A moment bootstrap for the Hubbard model on a two-dimensional net with four-rings, 10-rings and four sites per cell at n = 1

Spin-½ electrons move on an infinite two-dimensional lattice with sites A, B, C and D in each cell. Each cell's bonds, with the far end's cell offset in brackets, are of three types:
  α: A–D, C–B(1,1)
  β: B–C, D–A(1,0)
  γ: C–D, B–A(1,0)
Each site has three bonds.

  H = −Σ_bonds t T_ij + Σ_sites (U/2) q_i²,

with T_ij = Σ_σ (c†_iσ c_jσ + h.c.) and q_i = n_i − 1. Here t = 1 and U = 3. There is n = 1 electron per site, and e is the ground-state energy per site. Which families of operators raise the lower bound on e most?

Bounds on e are rounded outwards (lower ones down, upper ones up). Gaps and percentages come from the rounded bounds.

For any operators O_a, the matrix ⟨O_a† O_b⟩ is positive semidefinite. The expectation values (moments) of a ground state averaged over the symmetries of H, particle–hole included, obey this. So the least energy of all symmetric moments that do, and that have the given density, is a lower bound, which a sum of squares certifies. Sites are named by position, so B10 is site B of cell (1,0). The equation of motion
  [c↑(A10), H] = −[c↑(B00) + c↑(D00) + c↑(D10)] + 3(n↓(A10) − ½) c↑(A10)
suggests which O to try.

Positive density matrices on single bonds, kept throughout, give e ≥ −2.3424. At that optimum the amplitudes g = ⟨c†_i↑ c_j↑⟩ around a site have Σg² = 3 × 0.485² ≈ 0.706, above Pauli's limit ⟨n↑⟩(1 − ⟨n↑⟩) = 0.500 × 0.500 ≈ 0.250. Operators are taken from windows: those of radius 0 to 2, counted in bonds, around the sites B00 C00 D00 hold 3, 7 and 14 sites. Taking as O every c_i and c†_i in the largest window gives −1.3973. That optimum has Σg² = 0.270² + 2 × 0.244² ≈ 0.192. The site is empty, spin up, spin down or doubly occupied with probabilities 0.0395, 0.4605, 0.4605 and 0.0395, for which Cauchy–Schwarz allows 0.4605(√0.0395 + √0.0395)² ≈ 0.073, so no state has these moments. Adding b_iσ = (2n_i,−σ − 1)c_iσ gives −1.0077. With windows of radius 0, 1 and 2 this bound is −1.7781, −1.0543 and −1.0077.

Upper bounds come from trial states. Uncorrelated sites, filled at random so as to minimize just the on-site terms, have energy 0. A Hartree–Fock state (local spins up to 0.29, hardly any net spin) gives e ≤ −0.7902. Separate strips holding 17/18 of the bonds, in matrix-product states of bond dimension 120, give e ≤ −0.7798. A gap is the distance from a lower bound to −0.7902, relative to the energy 0.7902 gained over the uncorrelated sites.

Each round now tries every remaining family and keeps the best. One-site operators fill the window of radius 2, and the others that of radius 1, which has 7 bonds. Here a pair i, j is a bond; a triple i, j, k is any three connected sites; l is two bonds from i; S is the spin. Adjoints and all spin components are included. The 3-site ρ is the density matrix of the sites B00 C00 D00, A00 C00 D00 and A00 D00 A10. A ground state also has ⟨[H, O]⟩ = 0, which is tried for number-conserving O of low degree whose equation needs no new moments. Each entry is the rise of the rounded lower bound, in percent of the distance 0.2175 from −1.0077 to the upper bound, and 0 stands for anything under 0.05.
family | new moments at first | round 1 | round 2 | round 3 | round 4 | round 5 | round 6
{n_i, n_i², S_i, c†_i c_j} | 136 | 0 | 0 | 0 | 0.4 | 0.2 | 0.1
{c_i c_i, c_i c_j} | 45 | 0 | 0 | 0 | 0 | 0 | 0
q_i c_j | 69 | 4.2 | 0.7 | 0.5 | 0.6 | 0.5 | 0.5
S_i c_j | 80 | 18.3 | kept | kept | kept | kept | kept
c†_i c_j c_j | 66 | 1.3 | 0.5 | 0.4 | 0.5 | 0.7 | kept
S_i S_j | 24 | 0 | 0 | 0 | 0 | 0 | 0
S_i b_j | 80 | 5.7 | 5.4 | kept | kept | kept | kept
q_i b_j | 69 | 3.0 | 0.4 | 0.1 | 0.1 | 0.1 | 0.1
q_i q_j c_k | 296 | 0 | 0 | 0 | 0 | 0 | 0
c_i c_l | 36 | 0 | 0 | 0 | 0 | 0 | 0
S_i c_l | 130 | 5.3 | 3.4 | 3.2 | kept | kept | kept
3-site ρ | 114 | 0 | 0.8 | 0.8 | 1.3 | kept | kept
⟨[H, O]⟩ = 0 | 0 | 0.2 | 0.2 | 0 | 0 | 0.1 | 0.1
Once S_i c_j is in, the gain from 3-site ρ grows from 0% to 0.8%. Most of what q_i c_j offered in round 1 is also supplied by S_i c_j. Most of what q_i b_j offered in round 1 is also supplied by S_i c_j.

In the ladder each row adds to those above it. The last columns are some uncertified means at one optimum. Sums and limits use their unrounded values.
added | moments | largest matrix | seconds for this solve alone | lower bound | gap | q_i² | T_ij on α | T_ij on β | T_ij on γ | S_i·S_j on β | Σg² | its Cauchy–Schwarz limit
bonds only | 19 | 4 | <0.1 | −2.3424 | 196% | 0.379 | 1.940 | 1.940 | 1.940 | −0.466 | 0.706 | 0.235
c_i | 32 | 14 | <0.1 | −1.3973 | 77% | 0.079 | 1.079 | 0.976 | 0.976 | −0.653 | 0.192 | 0.073
b_i | 66 | 28 | <0.1 | −1.0077 | 28% | 0.254 | 1.084 | 0.847 | 0.847 | −0.323 | 0.163 | 0.190
S_i c_j | 146 | 42 | <0.1 | −0.9679 | 22% | 0.286 | 1.136 | 0.829 | 0.829 | −0.215 | 0.167 | 0.204
S_i b_j | 250 | 56 | 0.1 | −0.9562 | 21% | 0.296 | 1.135 | 0.832 | 0.832 | −0.203 | 0.167 | 0.208
S_i c_l | 436 | 72 | 0.3 | −0.9493 | 20% | 0.299 | 1.129 | 0.833 | 0.833 | −0.188 | 0.166 | 0.210
3-site ρ | 508 | 72 | 0.3 | −0.9465 | 20% | 0.300 | 1.133 | 0.830 | 0.831 | −0.187 | 0.166 | 0.210
c†_i c_j c_j | 609 | 86 | 0.4 | −0.9450 | 20% | 0.301 | 1.136 | 0.829 | 0.829 | −0.185 | 0.167 | 0.211
q_i c_j | 726 | 100 | 0.6 | −0.9440 | 19% | 0.302 | 1.139 | 0.828 | 0.828 | −0.179 | 0.167 | 0.211
all the others at once | 1468 | 144 | 3 | −0.9419 | 19% | 0.304 | 1.151 | 0.822 | 0.822 | −0.176 | 0.167 | 0.212
A spin with three neighbours has Σ_j S_i·S_j ≥ −1.25. In the row 'b_i', a site holds a spin with probability 0.746, which allows −0.933, yet the sum is −1.066. The later rows respect this to 0.01.

From the bound −0.9440 after round 6, leaving out c_i costs 0.1486; b_i costs 0.0762; S_i c_j costs 0.0108; S_i c_l costs 0.0073; S_i b_j costs 0.0070; 3-site ρ costs 0.0021; c†_i c_j c_j costs 0.0014; q_i c_j costs 0.0010.

The gap 0.1517 of the best bound splits among the terms of H by the difference of their uncertified means:
term | coefficient per site | mean in the bound | in the best trial state | part of the gap
q_i² | 1.5 | 0.3039 | 0.3349 | 0.047
T_ij on α bonds | −0.5 | 1.1507 | 0.9981 | 0.076
T_ij on β bonds | −0.5 | 0.8223 | 0.7883 | 0.017
T_ij on γ bonds | −0.5 | 0.8223 | 0.7990 | 0.012

Result: −0.9419 ≤ e ≤ −0.7902, a gap of 19%.